The monomer–dimer gas on the hyperhoneycomb lattice with two types of bond

The infinite hyperhoneycomb lattice has sites A, B, C and D in each cell (r₁,r₂,r₃). With a bare letter meaning cell 0, the bonds of type 1 are the translates of A–B, A–B(0,−1,0), C–D and C–D(−1,0,0); those of type 2 are the translates of A–D(0,0,−1) and B–C. Dimers cover bonds, no two sharing a site, with activity z on type 1 and 2z on type 2, where z = 2. Bound the pressure p = lim (ln Z)/N per site.

Bounds are rounded outwards (lower ones down, upper ones up), and the gaps between them come from the printed numbers.

By Heilmann–Lieb the matching polynomial's roots are real, with squares x ≤ 4×3 = 12, as a path continues along bonds of total weight at most 3. So p is the mean of g(x) = ½ ln(1 + 2x), whose derivatives alternate in sign. By Godsil, ⟨xᵏ⟩ counts closed walks of length 2k on the tree of self-avoiding paths, each outward step weighted by its activity over z.

From any site, the paths of 1, 2, … steps weigh 4, 10, 26, 66, 170, and the closed walks of 2, 4, … steps 4, 4² + 2×3 + 2×2 = 26, 4³ + 2×4×10 + 2×3² + 2×2² + 26 = 196, then 1590 and 13484.
With four rings of 10 bonds per cell, of total weight 64, the mean first departs from that on the tree of all non-reversing paths at k = 10: 817677796 − 20×64/4 = 817677476.

For k = 0, 1, …, the moments mₖ = ⟨xᵏ⟩ begin 1, 4, 26, 196, 1590, 13484, 117836, 1052440. The means of (12 − x)xᵏ begin 8, 22, 116, 762, 5596, 43972.

A Gauss, Radau or Lobatto rule replaces the spectrum by a few weighted nodes with the same moments up to order K, fixing none, one or both ends of x's range as nodes. The others are the roots of a polynomial that is orthogonal under the weight which vanishes at those ends. The rule integrates a Hermite interpolant of g, whose remainder has one sign, so rules with a node at 0 give lower bounds and the others upper bounds.
K = 1: Lobatto gives (2/3) g(0) + (1/3) g(12), so p ≥ 0.536.
   Gauss gives g(4), so p ≤ 1.099.
K = 2: Radau gives (5/13) g(0) + (8/13) g(13/2), so p ≥ 0.812.
   Radau gives (32/37) g(11/4) + (5/37) g(12) ≈ 0.8094 + 0.2175, so p ≤ 1.027.
K = 3: Lobatto gives (37/116) g(0) + 0.6202 g(58/11) + (9/148) g(12) ≈ 0 + 0.7586 + 0.0979, so p ≥ 0.856.
   Gauss, from the roots of 5x² − 46x + 54, gives 0.5932 g((23 − √259)/5) + 0.4068 g((23 + √259)/5) ≈ 0.393 + 0.572, so p ≤ 0.965.
K = 4: Radau, from the roots of 27x² − 316x + 731, gives (169/731) g(0) + 0.4776 g(3.174) + 0.2912 g(8.530) ≈ 0 + 0.476 + 0.421, so p ≥ 0.897.
   Radau, from the roots of 111x² − 886x + 827, gives 0.5224 g(1.079) + 0.45025 g(6.9026) + (169/6179) g(12) ≈ 0.3004 + 0.6067 + 0.0440, so p ≤ 0.952.
K = 5: Lobatto, from the roots of 827x² − 8680x + 17123, gives 0.2042 g(0) + 0.4417 g(2.633) + 0.34134 g(7.8623) + 0.01275 g(12) ≈ 0 + 0.4053 + 0.4808 + 0.0205, so p ≥ 0.906.
   Gauss, from the roots of 169x³ − 2432x² + 8753x − 4904, gives 0.4056 g(0.6841) + 0.3795 g(4.720) + 0.21492 g(8.9864) ≈ 0.1748 + 0.4451 + 0.3163, so p ≤ 0.937.
K = 6: Radau, from the roots of 2452x³ − 41459x² + 199248x − 238291, gives 0.1622 g(0) + 0.36066 g(1.7956) + 0.31203 g(5.8316) + 0.16515 g(9.2810) ≈ 0 + 0.2748 + 0.3961 + 0.2455, so p ≥ 0.916.
   Radau, from the roots of 1234x³ − 16265x² + 51996x − 24685, gives 0.3684 g(0.5730) + 0.3644 g(4.107) + 0.2614 g(8.501) + 0.005836 g(12) ≈ 0.141 + 0.405 + 0.378 + 0.009, so p ≤ 0.933.

Gaps are relative to the last row's midpoint, p ≈ 0.924, and some odd K are skipped.
K | p ≥ | p ≤ | gap/p
6 | 0.916 | 0.933 | 1.8%
7 | 0.9188 | 0.9281 | 1.0%
8 | 0.9217 | 0.9270 | 0.57%
10 | 0.9233 | 0.9252 | 0.21%
12 | 0.92393 | 0.92457 | 0.069%
14 | 0.92412 | 0.92436 | 0.026%
16 | 0.924193 | 0.924278 | 0.0092%
These rules and 16 exact moments took 0.4 s. The Mayer series begins 4 − 26 + 784/3 − 3180 ≈ −2941, with growing terms. At K = 8, knowing only x ≤ 24 gives p ≤ 0.9276, and having no ceiling p ≤ 0.9281, which multiply the gap by 1.1 and 1.2.

The covered share of the sites is ρ = ⟨zx/(1 + zx)⟩. Its derivatives in x alternate too, and the rules without the top node are Padé approximants. These are the first few.
ρ ≤ 4z/(1 + 4z) ≤ 0.8889
ρ ≥ 8z/(2 + 13z) ≥ 0.5714
ρ ≤ (20z + 54z²)/(5 + 46z + 54z²) ≤ 0.8179
ρ ≥ (108z + 562z²)/(27 + 316z + 731z²) ≥ 0.6876
ρ ≤ (676z + 5334z² + 4904z³)/(169 + 2432z + 8753z² + 4904z³) ≤ 0.7811
K = 16 gives 0.75056 ≤ ρ ≤ 0.75117. The Bethe approximation, which ignores rings, gives p ≈ 0.924220, and that is not excluded by the bounds.